Magnetization steps of spins 1 on a strip of 5 edge-sharing triangles

All 7 sites have spin s = 1. H = Σ J Sᵢ·Sⱼ over 11 bonds:
J = 1 on 1–2, 1–3, 2–3, 2–4, 3–4, 3–5, 4–5, 4–6, 5–6, 5–7, 6–7
Bound the lowest energy E(S) of each total spin. With M the total Sᶻ, which M are provably the ground state's in H − hM?

Bounds on E(S) are rounded outwards (lower ones down, upper ones up), and the largest ε is rounded up. Gaps, steps and percentages come from the printed numbers.

The polarized state has E(7) = 11×1 = 11. A magnon Σ uᵢS⁻ᵢ lowers this by ε if εuᵢ = Σⱼ J sⱼ(uᵢ − uⱼ). Here Σⱼ J sⱼ is 2 on {1,7}, 3 on {2,6} and 4 on {3,4,5}, which leads to ε(ε − 4)(ε² − 8ε + 14)(ε³ − 10ε² + 28ε − 18) = 0. The largest ε is the top root of ε³ − 10ε² + 28ε − 18, just under 5.5142. With each spin split into 2s spins 1/2, magnons are bosons whose hard cores and SᶻSᶻ repulsion (J > 0) only raise the energy, so E(7 − k) ≥ 11 − 5.5142k, and ε is the saturation field.

For S = 5, split H − 5M into solvable pieces, whose minima add up to a lower bound. S(A) sums the spins on the sites A, and a ⊗ b → c gives the sizes of two spins and of their sum. M′ is a piece's own M:
  0.5 S₂·S₄ − M′ is least at 1 ⊗ 1 → 1: 0.5×(−1) − 1×1 = −1.5; likewise S₄·S₆
  0.5 S₄·S(2,6) − M′ is least at 1 ⊗ 2 → 1: 0.5×(−3) − 1×1 = −2.5
  0.5 S(1,2,3)² − 3M′ is least at spin 2: 0.5×6 − 3×2 = −3; likewise S(5,6,7)²
  0.5 S(3,4,5)² − 2M′ is least at spin 1: 0.5×2 − 2×1 = −1
Bonds in several pieces get their full J: 2×0.5 = 1 on 2–4 (and bonds equivalent by symmetry). The pieces' fields total 3 on 1, 7; 3 + 2×1 = 5 on 2, 6; 3 + 2 = 5 on 3, 5; 2 + 3×1 = 5 on 4. The field missing on single spins costs at most 2×2×1 = 4. Subtract the squares' s(s+1) terms, 9. The sum is −2×1.5 − 2.5 − 2×3 − 1 − 4 − 9 = −25.5, so at M = S, E(S) ≥ −25.5 + 5S.

A moment bound minimizes ⟨H⟩ requiring only ⟨O†O⟩ ≥ 0 for spin polynomials O of a given degree (at degree 3, scalars and vectors on connected sites), and that S² acts as S(S+1) in the moments used. From degree 2 it also uses two facts about a sector's lowest state: ⟨[H, Sᵢ·Sⱼ×Sₖ]⟩ = 0, and ⟨[O, [H, O]]⟩ ≥ 0 for O = Σ c Sᵢ·Sⱼ. At S = 5 the sizes are 12 (<0.1 s), 135 (<0.1 s) and 552 (0.4 s) moments. Certified bounds on E(S), with the pieces retuned for each S:
S | multiplets | magnons ≥ | pieces ≥ | degree 1 ≥ | degree 2 ≥ | degree 3 ≥ | trial ≤
6 | 6 | 5.485 | 5.000 | 1.238 | 5.429 | 5.485 | 5.486
5 | 21 | −0.029 | −0.500 | −2.829 | 0.834 | 0.950 | 0.960
4 | 49 | −5.543 | −5.000 | −6.104 | −2.840 | −2.683 | −2.631
3 | 84 | −11.057 | −8.000 | −8.658 | −5.637 | −5.482 | −5.427
2 | 105 | −16.571 | −10.500 | −10.540 | −7.631 | −7.465 | −7.381
1 | 91 | −22.086 | −11.895 | −11.781 | −8.912 | −8.739 | −8.654
0 | 36 | −27.600 | −12.000 | −12.276 | −9.494 | −9.330 | −9.326

Relative to the spectrum's width, about 11 + 9.326 = 20.326, the worst gaps to the trial energies are 90% for magnons (at S = 0), 16% for pieces (at S = 1), 21% for degree 1 (at S = 6), 1.3% for degree 2 (at S = 1) and 0.42% for degree 3 (at S = 1).

M = S is lowest wherever its trial energy − hS is below the lower bound − hS′ of every other spin S′. That proves these steps below saturation:
  M = 0 between h = 0 and −8.739 + 9.326 = 0.587
  M = 1 between h = −8.654 + 9.33 = 0.676 and −7.465 + 8.654 = 1.189
  M = 2 between h = −7.381 + 8.739 = 1.358 and −5.482 + 7.381 = 1.899
  M = 3 between h = −5.427 + 7.465 = 2.038 and −2.683 + 5.427 = 2.744
  M = 4 between h = −2.631 + 5.482 = 2.851 and 0.95 + 2.631 = 3.581
  M = 5 between h = 0.96 + 2.683 = 3.643 and 5.485 − 0.96 = 4.525
  M = 6 between h = 5.486 − 0.95 = 4.536 and 11 − 5.486 = 5.514
The widest of these, at 6/7 of the full M, spans 18% of the saturation field.